Raising a 2-RDM bound without knowing the answer: 9 electrons in 6 orbitals of the carbon dioxide anion with its O1–C–O3 angle at 140°

The carbon dioxide anion (CO₂⁻, SMILES O=[C][O-], with its heavy atoms numbered from the left), with its O1–C–O3 angle set to 140°. It lies in the yz plane. Bond lengths in Å: O1–C, C–O3 1.25. We keep 9 electrons in 6 delocalized ROHF/def2-SVP orbitals of the doublet, named by their main parts, and freeze the other 14. Filled in the mean field: 1 = π(O1–C) + π(C–O3), 2 = πx(O1–C) + πx(C–O3), 3 = π(O1–C) − π(C–O3), 4 = πx(O1–C) − πx(C–O3). Half filled: 5 = σ*(O1–C–O3). Empty: 6 = πx*(O1–C–O3).

H = Σ h_pq E_pq + ½ Σ (pq|rs)(E_pq E_rs − δ_qr E_ps), where E_pq = a_p†a_q + b_p†b_q, and a and b annihilate up and down electrons. Our bounds are for this finite model, defined by these rounded integrals, with h_pq = h_qp, (pq|rs) = (qp|rs) = (rs|pq) and all others zero. All energies are in millihartree.
h11 = −3525, h22 = −3511, h33 = −3469, h44 = −3449, h55 = −3008, h66 = −3138, h15 = 74, h26 = −97
(11|11) = 449, (11|22) = 418, (11|33) = 458, (11|44) = 424, (11|55) = 411, (11|66) = 430, (22|22) = 446, (22|33) = 421, (22|44) = 448, (22|55) = 392, (22|66) = 460, (33|33) = 492, (33|44) = 451, (33|55) = 374, (33|66) = 408, (44|44) = 486, (44|55) = 362, (44|66) = 426, (55|55) = 510, (55|66) = 462, (66|66) = 539
(12|12) = 15, (13|13) = 208, (14|14) = 15, (15|15) = 77, (16|16) = 13, (23|23) = 14, (24|24) = 194, (25|25) = 14, (26|26) = 100, (34|34) = 19, (35|35) = 54, (36|36) = 8, (45|45) = 7, (46|46) = 97, (56|56) = 34
(11|15) = −18, (11|26) = 15, (22|15) = −10, (22|26) = 9, (33|15) = −59, (33|26) = 54, (44|15) = −47, (44|26) = 68, (55|15) = 73, (55|26) = −52, (66|15) = 36, (66|26) = −56
(12|16) = 2, (12|34) = 15, (12|56) = −13, (13|24) = 172, (13|35) = −97, (13|46) = 117, (14|23) = 14, (14|36) = 9, (14|45) = −6, (15|26) = −64, (16|25) = −11, (16|34) = 8, (16|56) = 12, (23|36) = 9, (23|45) = −6, (24|35) = −81, (24|46) = 130, (25|34) = −5, (25|56) = −14, (34|56) = −7, (35|46) = −60, (36|45) = −5

We want a good lower bound on the energy E of the lowest doublet, and will compare with a trial state only at the end. The variational 2-RDM (two-electron reduced density matrix) lower bound, or bootstrap, is a semidefinite program. Its unknowns are the one- and two-body moments (expectation values), and it minimizes ⟨H⟩ under conditions that the true state meets. The moments that it finds, the minimizer, need not be those of any state. They can be taken real, and averaged over spin rotations and the changes of orbitals' signs that leave H unchanged. For an open shell, averaging over rotations makes the program smaller but the bound weaker. We start with the sum rules ⟨N⟩ = 9, ⟨E_pq N⟩ = 9⟨E_pq⟩ and ⟨S²⟩ = ¾, and with ⟨O†O⟩ ≥ 0 for every O that removes two electrons (the P condition), adds two (Q) or moves one (G). At each step we try further conditions, going on to larger ones, up to a limit, if none gains much. We shortlist them by their results, and from that list keep the cheapest that gains at least nine tenths as much as the best.

For orbital 1, say, α1 = a1†a1, β1 = b1†b1, α1′ = 1 − α1, n1 = E11, m1 = 2 − n1, q1 = n1 − 1, S1 is its spin, and z1, s1 and d1 project on zero, single and double occupation. Numbers are computed in floating point unless they are called proved. Proved bounds are rounded outwards. Unproved energies and gains can be off by 1 in their last digit, as we round them so that they add up. Working uses the printed numbers, an expectation value given without working uses the unrounded moments, and a 0 may be a small number rounded.

Step 1. P, Q and G give −16599.830. We show a few of the moments, rounded, in units of 10⁻⁴.
moment | meaning | minimizer
n6 | electrons in πx*(O1–C–O3) | 519
m4 | holes in orbital 4 | 272
m2 | holes in orbital 2 | 232
m4n6 | holes in orbital 4 times electrons in πx*(O1–C–O3) | 466
m2n6 | holes in orbital 2 times electrons in πx*(O1–C–O3) | 407
q5n6 | excess electrons in σ*(O1–C–O3) times electrons in πx*(O1–C–O3) | 170
S4·S6 | spin correlation of orbital 4 and πx*(O1–C–O3) | −58
S2·S6 | spin correlation of orbital 2 and πx*(O1–C–O3) | −43
S5·S6 | spin correlation of σ*(O1–C–O3) and πx*(O1–C–O3) | 32
E64² | a pair from orbital 4 to πx*(O1–C–O3) | −1833
E62² | a pair from orbital 2 to πx*(O1–C–O3) | −1595
E53E64 | electrons from orbital 3 to σ*(O1–C–O3) and from orbital 4 to πx*(O1–C–O3) | 1216

Erdahl's T1 condition is ⟨O†O + OO†⟩ ≥ 0 for any sum O of products of three annihilators. The three-body terms cancel. T2 is like T1, but for products of a creator followed by two annihilators. The negative eigenvalues of the whole T1 matrix, over spin orbitals, add up to −190 in those units, with most weight on products of the orbitals 266 (25%), 466 (20%), 366 (12%) and 166 (11%). Those of T2 add up to −1471, led by 6†56 (7%), 6†55 (6%), 5†56 (5%) and 6†26 (5%).

To find the numbered tests, we scan thousands of simple inequalities at the minimizer, and pick a few that it breaks, favouring short ones with a large estimated gain.

(1) An odd number of electrons in orbital 4 and πx*(O1–C–O3) leaves a net spin. With Y = 2 m2 + m4 − n6 − 1 and T = S4 + S6, Y + 2Tz is odd, so its square is at least 1, and averaging over rotations gives 3Y² + 4T² ≥ 3.
⟨Y²⟩ = ⟨1 − m4 + 3 n6 + 8 z2 + 2 z4 + 2 d6 + 4 m2m4 − 4 m2n6 − 2 m4n6⟩ = 10000 − 272 + 3(519) + 8(66) + 2(92) + 2(195) + 4(11) − 4(407) − 2(466) = 9871
⟨T²⟩ = ⟨¾ s4 + ¾ s6 + 2 S4·S6⟩ = ¾(88) + ¾(128) + 2(−58) = 46
⟨3Y² + 4T² − 3⟩ = 3(9871) + 4(46) − 30000 = −203, which is impossible.

(2) An orbital that is empty or doubly occupied acts as a spin ½ (Anderson's pseudospin), which adding a pair flips. W = ¼[(n5 − 1)(n6 − 1) − (E56² + E65²)] is a product of the pseudospins of σ*(O1–C–O3) and πx*(O1–C–O3). It is ¼ or −¾ if neither is singly occupied, and otherwise 0. So W ≤ ¼(1 − s5).
⟨¼(1 − s5) − W⟩ = ⟨¼ + ¼ q5 − ¼ s5 − ¼ q5n6 + ½ E65²⟩ = 2500 + ¼(160) − ¼(9839) − ¼(170) + ½(−165) ≈ −45, which is impossible.

T2′ extends T2 by letting each of its two squares add its own single annihilators, on any of the same orbitals, to O. Braces limit O to some orbitals. Three sets in braces give the orbitals for each of O's three factors. Doublet or quartet limits O to that spin.
A condition's cost is its number of Lagrange multipliers: one for an equation or inequality, and r(r + 1)/2 for each spin block with r rows, which makes 2034 for P, Q and G. Its least eigenvalue is that of its matrix at the current minimizer, in the moments' units, with a row for each distinct product of operators. Its gain is the rise in the bound when we add it and solve again.
To search for good orbitals for a type of condition, we estimate the gains of many choices, solve with up to three of the most promising, and list the best. Other candidates may just take the orbitals of a numbered test. In all we solve with 9 conditions, and list 7.
condition | cost | least eigenvalue | gain
(2) alone | 1 | – | 0.218
(1) alone | 1 | – | 0.048
(2) for every choice of orbitals | 30 | – | 0.218
quartet T2 on {2,5,6} | 45 | −3.9 | 0.034
T1 on {4}{2,5,6}{2,5,6} | 51 | −23 | 0.130
T2′ on {5,6}†{5}{5,6} | 58 | −43 | 0.201
doublet T2 on {1,2,6}†{2,5}{5,6} | 231 | −34 | 0.374
We keep doublet T2 on {1,2,6}†{2,5}{5,6}, and the bound rises to −16599.456.

Step 2. From here on we mostly pick moments that have changed a lot, or that a test below depends on.
moment | meaning | last minimizer | minimizer
d6 | πx*(O1–C–O3) doubly occupied | 195 | 173
m3q5 | holes in orbital 3 times excess electrons in σ*(O1–C–O3) | 95 | 101
S2·S5 | spin correlation of orbital 2 and σ*(O1–C–O3) | −28 | −49
S4·S5 | spin correlation of orbital 4 and σ*(O1–C–O3) | 4 | 19
E63E54 | electrons from orbital 3 to πx*(O1–C–O3) and from orbital 4 to σ*(O1–C–O3) | −501 | −434

The negative eigenvalues of T1 add up to −167, led by 266 (28%), 466 (23%), 366 (12%) and 166 (11%). Those of T2 add up to −966, led by 6†55 (7%), 5†56 (7%), 4†26 (5%) and 2†26 (5%).

(3) While orbital 2 holds one electron, the other orbitals have spin 0 or 1, to make ½ in all. Then S2·S = ½(S² + S2² − (S − S2)²) is ¾ or −¼. So S2·S ≥ −¼ s2.
⟨S2·S⟩ = ⟨¾ s2 + S1·S2 + S2·S3 + S2·S4 + S2·S5 + S2·S6⟩ = ¾(99) + (−16) + 2 + (−9) + (−49) + (−42) ≈ −40
⟨¼ s2 + S2·S⟩ = ¼(99) + (−40) = −15.25, which is impossible.

(4) X = n6 − m2 − m4, the electrons in orbitals 2, 4 and 6 less 4, takes integer values, so X² ≥ X.
⟨X⟩ = ⟨n6 − m2 − m4⟩ = 524 − 220 − 274 = 30
⟨X²⟩ = ⟨m2 + m4 + n6 + 2 z2 + 2 z4 + 2 d6 + 2 m2m4 − 2 m2n6 − 2 m4n6⟩ = 220 + 274 + 524 + 2(60) + 2(90) + 2(173) + 2(16) − 2(383) − 2(464) = 2
⟨½X(X − 1)⟩ = ½(2) − ½(30) = −14, which is impossible.

(5) This tests the amplitude for moving a pair from σ*(O1–C–O3) to πx*(O1–C–O3) with the T2′ operators u = E65a5, v = m3a6 and w = q5a6, writing (u,v) for ⟨u†v + vu†⟩.
(u,u) = ⟨½ + ½ q5 − ½ s5 − ½ q5n6⟩ = 5000 + ½(147) − ½(9845) − ½(177) = 62.5
(v,v) = ⟨m3 + 2 z3⟩ = 102 + 2(1) = 104
(w,w) = ⟨1 − s5⟩ = 10000 − 9845 = 155
(u,v) = 0
(u,w) = ⟨−E65²⟩ = 129
(v,w) = ⟨m3q5⟩ = 101
For O = u + v − w, (O,O) = 62.5 + 104 + 155 + 2(0) − 2(129) − 2(101) = −138.5, which is impossible.

We can ask that a few orbitals have a positive reduced density matrix, with only the electron numbers and spins that the other orbitals can complete. Its higher moments are new unknowns, shared with any other condition on those orbitals. A density matrix has a row for each allowed state. Higher moments are chosen to make the least eigenvalue as large as possible, even where kept conditions share them.
We solve with 12 conditions, and list 9.
condition | cost | least eigenvalue | gain
(5) alone | 1 | – | 0.146
(2) alone | 1 | – | 0.150
(3) alone | 1 | – | 0.053
(4) for every choice of orbitals | 20 | – | 0.052
T1 on {4}{2,5,6}{2,5,6} | 51 | −21 | 0.130
density matrix of {3,5,6} | 70 | −7.3 | 0.269
quartet T2 on {2,6}†{1,5,6}{2,5,6} | 78 | −5.2 | 0.022
doublet T2 on {2,5,6}†{5,6}{2,5,6} | 300 | −56 | 0.178
T2′ on {1,2,5,6}†{5,6}{5,6} | 310 | −44 | 0.642
We keep T2′ on {1,2,5,6}†{5,6}{5,6}, and the bound rises to −16598.814.

Step 3.
moment | meaning | last minimizer | minimizer
S2·S4 | spin correlation of orbital 2 and orbital 4 | −9 | −1
S2·S5 | spin correlation of orbital 2 and σ*(O1–C–O3) | −49 | −23
S2·S6 | spin correlation of orbital 2 and πx*(O1–C–O3) | −42 | −53
S4·S5 | spin correlation of orbital 4 and σ*(O1–C–O3) | 19 | 4
E41E32 | electrons from orbital 1 to orbital 4 and from orbital 2 to orbital 3 | −2 | −9

The negative eigenvalues of T1 add up to −95, led by 466 (34%), 266 (33%), 166 (15%) and 455 (4%). Those of T2 add up to −595, led by 4†26 (9%), 2†46 (8%), 2†26 (6%) and 2†16 (4%).

(6) This tests the amplitude for moving an electron from orbital 2 to πx*(O1–C–O3) with the T2 operators u = b2†a2a6, v = b4†a4a6, w = b4†a2a4 and x = b5†a2a5.
(u,u) = ⟨α2β2′α6 + α2′β2α6′⟩ = ⟨½ m2 − z2 + ⅔ S2·S6⟩ = 13
(v,v) = ⟨α4β4′α6 + α4′β4α6′⟩ = ⟨½ m4 − z4 + ⅔ S4·S6⟩ = 6
(w,w) = ⟨α2α4β4′ + α2′α4′β4⟩ = ⟨½ m4 − z4 + ⅔ S2·S4⟩ = 45
(x,x) = ⟨α2α5β5′ + α2′α5′β5⟩ = ⟨½ s5 + ⅔ S2·S5⟩ = 4889
(u,v) = ⟨−a2†b4†b2a4⟩ = ⟨⅔ S2·S4⟩ = −1
(u,w) = ⟨−a6†b4†b2a4⟩ = ⟨⅙ E62m4 − ⅓ E64E42⟩ = 17
(u,x) = ⟨−a6†b5†b2a5⟩ = ⟨−⅙ E62 − ⅙ E62q5 − ⅓ E52E65⟩ = −198
(v,w) = ⟨a6†a2α4′ − a6†a2β4′⟩ = ⟨−⅙ E62m4 + ⅓ E64E42⟩ = −17
(v,x) = 0
(w,x) = ⟨−a4†b5†b4a5⟩ = ⟨⅔ S4·S5⟩ = 3
For O = 20u − 18v − 13w + x, (O,O) = 400(13) + 324(6) + 169(45) + 4889 − 720(−1) − 520(17) + 40(−198) + 468(−17) − 36(0) − 26(3) = −4436, which is impossible.

We solve with 23 conditions, and list 12.
condition | cost | least eigenvalue | gain
(6) alone | 1 | – | 0.034
(6) with any coefficients | 10 | −4.8 | 0.045
density matrix of {3,5,6} | 70 | −1.9 | 0.081
T2′ on {2,4}†{2,4}{4,6} | 231 | −2.4 | 0.018
doublet T2 on {2,4,6}†{5,6}{2,4,5} | 561 | −11 | 0.057
quartet T2 on {1,2,4,5}†{1,4,5,6}{2,4,5,6} | 820 | −6.9 | 0.067
T1 on {1,2,4,5,6} | 875 | −18 | 0.076
quartet T2 on {1,2,3,4,5,6}†{1,4,5,6}{2,4,5,6} | 1830 | −8.9 | 0.178
T2′ on {1,2,5,6}†{1,5,6}{2,5,6} | 2380 | −15 | 0.346
all of T1 | 2695 | −19 | 0.087
T2′ on {2,4,5,6} | 2928 | −49 | 0.261
T2′ on {1,2,3,4,5,6}†{2,5,6}{2,4,5,6} | 5919 | −40 | 0.581
We keep T2′ on {1,2,3,4,5,6}†{2,5,6}{2,4,5,6}, and the bound rises to −16598.233.

Step 4.
moment | meaning | last minimizer | minimizer
s5 | σ*(O1–C–O3) singly occupied | 9810 | 9839
S4·S5 | spin correlation of orbital 4 and σ*(O1–C–O3) | 4 | −6
S5·S6 | spin correlation of σ*(O1–C–O3) and πx*(O1–C–O3) | 26 | 15
E42² | a pair from orbital 2 to orbital 4 | 139 | 135
E63E14 | electrons from orbital 3 to πx*(O1–C–O3) and from orbital 4 to orbital 1 | 28 | 33

The negative eigenvalues of T1 add up to −2, led by 466 (61%), 266 (29%), 446 (3%) and 246 (2%). Those of T2 add up to −103, led by 5†56 (5%), 4†36 (5%), 4†46 (4%) and 3†46 (4%).

condition | cost | least eigenvalue | gain
T2′ on {1,3,5}†{4,5,6}{2,4,5,6} | 1824 | −0.81 | 0.003
all of T1 | 2695 | −0.78 | 0.002
quartet T2 | 4095 | −1.9 | 0.022
doublet T2 on {1,2,3,4,5,6}†{2,4,6}{3,4,5,6} | 7260 | −2.2 | 0.027
all of T2 | 27531 | −8.3 | 0.213
all of T2′ | 30201 | −12 | 0.269
The last addition has cut the gain of all of T1 from 0.087 to 0.002. We keep all of T2′, and the bound rises to −16597.964.

We stop here, as the conditions have grown too costly.

How much is still missing? The bound has risen by 1.866, while the sum of T2's negative eigenvalues, in units of 10⁻⁴, has gone from −1471 to 0. But that sum can't see what T2 itself misses, so a small one doesn't mean a small gap. To know, we need an upper bound.
A configuration lists the number of electrons in each orbital. The upper bound comes from a trial state, here the lowest doublet eigenvector, at −16597.949. Its main configurations, with their weights rounded down, are 222210 96.6%, 221121 0.80%, 222012 0.78%, 202212 0.57%, 112221 0.47%, 212211 0.39%. So the gap was 1.881 and is now 0.015, with 99% of it closed.

These four additions cost 36661. Leaving out each addition in turn would lose 0.000, 0.000, 0.000 and 0.269. So T2′ on {1,2,3,4,5,6}†{2,5,6}{2,4,5,6}, for one, could now be dropped. For comparison, P, Q and G would leave 1.559 with all of T1 at a cost of 2695.

For the member of the multiplet with Sz = S, which S₊ annihilates, instead of the average over rotations, P, Q and G alone would cost 5772 and leave an energy gap of 0.221.

For the conditions that we kept, the Lagrange multipliers write H as a constant plus terms with nonnegative expectation values (a sum-of-squares certificate, too long to print). Rounding them and the trial state, checking in exact arithmetic and rounding the result outwards proves −16597.964 ≤ E ≤ −16597.949.
Evaluating the certificate in the trial state shows where the remaining gap is, rounded so as to add up: 0.002 in Q and 0.013 in all of T2′. The other conditions have under 0.001 each.